Forces and potentials from energy bounds for ¹A₁g, ³T₁u and ¹T₁u in H₆⁴⁺ (regular octahedron, R = 3 bohr)

Two electrons move in the continuum around fixed nuclei: H(1) and H(2) are the poles of a regular octahedron with every edge R, and H(3), H(4), H(5) and H(6) go round its equator, where R = 3. In atomic units Ĥ = h₁ + h₂ + 1/r₁₂, with h = −∇²/2 − 1/r_H(1) − 1/r_H(2) − 1/r_H(3) − 1/r_H(4) − 1/r_H(5) − 1/r_H(6). Energies omit the nuclear repulsion, 12·1/3 + 3·1/4.243 ≈ 4.707. The point group is Oh, with H(1) at (0, 2.12, 0) and the others placed by symmetry. In each of the sectors ¹A₁g (totally symmetric), ³T₁u (transforming like z) and ¹T₁u, the levels are E₀ ≤ E₁ ≤ …, with each multiplet counted once. What does an enclosure of E₀ prove about the exact state?

Bounds are rounded outwards (lower ones and ρ down, upper ones up), and the factor 2λ + 2c − s is rounded up. Relative widths come from the printed numbers.

Certified lower bounds on the levels of h include −2.4279 (1a₁g), −2.0448 (1t₁u), −1.7753 (1eg), −1.4532 (2a₁g) and −1.1531 (2t₁u). Their sums bound the levels of Ĥ, as the repulsion is positive. Bazley's projection, 1/r₁₂ ≥ (Q r₁₂ Q)⁻¹ with Q spanned by the pairs of 29 orbitals, restores part of it:

sector | some low configurations without repulsion | Bazley's E₀ ≥ | Bazley's E₁ ≥
¹A₁g | (1a₁g)² −4.8558, (1t₁u)² −4.0896, 1a₁g 2a₁g −3.8811 | −4.4205 | −3.6613
³T₁u | 1a₁g 1t₁u −4.4727, 1t₁u 1eg −3.8201, 1a₁g 2t₁u −3.5810 | −4.1439 | −3.5401
¹T₁u | 1a₁g 1t₁u −4.4727, 1t₁u 1eg −3.8201, 1a₁g 2t₁u −3.5810 | −4.0178 | −3.3634

A normalized ψ of K correlated Gaussians has λ = ⟨Ĥ⟩ and r = (Ĥ − λ)ψ. Even with half its kinetic energy, h is certified to stay above −3.2. So with T the electrons' kinetic energy and any s > 0, Ĥ + c ≥ (T + s)/2 for c = 6.4 + s/2. Given ρ ≤ E₁ and μ ≥ ⟨r|(Ĥ + c)⁻¹|r⟩, the weighted Temple inequality bounds λ − E₀ by ε = μ(ρ + c)/(ρ − λ). Where Bazley's bound on E₀ is closer, ε is the distance to that. The part χ of ψ orthogonal to the exact state lies above ρ and has ⟨χ|Ĥ − E₀|χ⟩ ≤ ε, so ‖χ‖² ≤ b = ε/(ρ − λ) and ⟨χ|T|χ⟩ ≤ τ = 2ε + (2λ + 2c − s)b. By hydrogen's inequality ⟨χ|1/r|χ⟩ ≤ ‖χ‖‖∇χ‖, its 1/r₁₂ is at most √(bτ), and its Σ1/r over both electrons twice that. For an operator A ≥ 0, √⟨A⟩ obeys the triangle inequality, so the exact mean lies between the two values (√⟨ψ|A|ψ⟩ ± √⟨χ|A|χ⟩)², once the larger is divided by 1 − b. Each step is rounded outwards, with μ covering the rounding of λ, and each ± has one more unit in its last digit for the rounding of the root before it. Each Σ1/r is averaged over equivalent centres.

¹A₁g has ρ = −3.662, s = 1 and c = 6.9. Some smaller bases give:

K | λ | μ | ε | b | τ | √(T in ψ) ± √τ | exact T
8 | −4.4109 | 0.00281 | 0.0096 | 0.0129 | 0.0706 | 0.884 ± 0.267 | [0.38, 1.35]
16 | −4.41185 | 0.000383 | 0.00166 | 0.00222 | 0.0122 | 0.885 ± 0.112 | [0.59, 1.00]
32 | −4.411992 | 3.88×10⁻⁵ | 0.000168 | 0.000225 | 0.00124 | 0.8850 ± 0.0354 | [0.72, 0.85]

At K = 64 (95 s), λ = −4.4120056 and μ = 2.65×10⁻⁶. Rounding up, ε = 0.0000115, b = 0.0000115/0.7500056 = 1.54×10⁻⁵, τ = 2·0.0000115 + 3.98·1.54×10⁻⁵ = 8.43×10⁻⁵ and √(bτ) = 3.61×10⁻⁵.

A | mean in ψ | its root ± √(bound in χ) | exact mean | relative width
T | 0.783172 | 0.88497 ± 0.00920 | [0.766, 0.800] | 4.3%
1/r₁₂ | 0.397126 | 0.63018 ± 0.00602 | [0.389, 0.405] | 4.0%
Σ1/r_H(1) | 0.932051 | 0.96543 ± 0.00851 | [0.915, 0.949] | 3.6%

³T₁u has ρ = −3.541, s = 1 and c = 6.9. Some smaller bases give:

K | λ | μ | ε | b | τ | √(T in ψ) ± √τ | exact T
16 | −4.13850 | 0.00163 | 0.00540 | 0.00904 | 0.0518 | 1.045 ± 0.229 | [0.66, 1.64]
32 | −4.13909 | 0.000228 | 0.00129 | 0.00216 | 0.0124 | 1.046 ± 0.113 | [0.87, 1.35]
64 | −4.139169 | 2.79×10⁻⁵ | 0.000157 | 0.000263 | 0.00151 | 1.0457 ± 0.0390 | [1.01, 1.18]

At K = 128 (130 s), λ = −4.1391783 and μ = 3.35×10⁻⁶. Rounding up, ε = 0.0000189, b = 0.0000189/0.5981783 = 3.16×10⁻⁵, τ = 2·0.0000189 + 4.53·3.16×10⁻⁵ = 0.000181 and √(bτ) = 7.57×10⁻⁵.

A | mean in ψ | its root ± √(bound in χ) | exact mean | relative width
T | 1.09355 | 1.0457 ± 0.0136 | [1.065, 1.123] | 5.3%
1/r₁₂ | 0.319769 | 0.56548 ± 0.00872 | [0.309, 0.330] | 6.6%
Σ1/r_H(1) | 0.92542 | 0.9620 ± 0.0125 | [0.901, 0.950] | 5.3%

¹T₁u has ρ = −3.364, s = 1 and c = 6.9. Some smaller bases give:

K | λ | μ | ε | b | τ | √(T in ψ) ± √τ | exact T
16 | −4.0012 | 0.00246 | 0.0137 | 0.0216 | 0.132 | 1.048 ± 0.365 | [0.4, 2.1]
32 | −4.00217 | 0.000413 | 0.00229 | 0.00359 | 0.0219 | 1.049 ± 0.149 | [0.81, 1.45]
64 | −4.002321 | 5.14×10⁻⁵ | 0.000285 | 0.000447 | 0.00272 | 1.0489 ± 0.0523 | [0.99, 1.22]

At K = 128 (130 s), λ = −4.0023388 and μ = 7.48×10⁻⁶. Rounding up, ε = 0.0000415, b = 0.0000415/0.6383388 = 6.51×10⁻⁵, τ = 2·0.0000415 + 4.80·6.51×10⁻⁵ = 0.000396 and √(bτ) = 0.000161.

A | mean in ψ | its root ± √(bound in χ) | exact mean | relative width
T | 1.10021 | 1.0489 ± 0.0200 | [1.058, 1.143] | 7.7%
1/r₁₂ | 0.41429 | 0.6437 ± 0.0128 | [0.398, 0.432] | 8.2%
Σ1/r_H(1) | 0.91947 | 0.9589 ± 0.0181 | [0.885, 0.955] | 7.6%

The total energy E is E₀ ∈ [λ − ε, λ] plus the centres' own [4.7071, 4.7072]. The virial theorem gives the force on a uniform stretch, −R dE/dR = E + ⟨T⟩:

state | E | E + ⟨T⟩ | dE/dR | the frame tends to
¹A₁g | [0.2950, 0.2952] | [1.0610, 1.0952] | [−0.366, −0.353] | expand
³T₁u | [0.5679, 0.5681] | [1.6329, 1.6911] | [−0.564, −0.544] | expand
¹T₁u | [0.7047, 0.7049] | [1.7627, 1.8479] | [−0.616, −0.587] | expand

The exact means are ordered (with overlapping ones in braces) as follows.
T: ¹A₁g < {¹T₁u, ³T₁u}
1/r₁₂: ³T₁u < {¹A₁g, ¹T₁u}
Σ1/r_H(1): {¹T₁u, ³T₁u, ¹A₁g}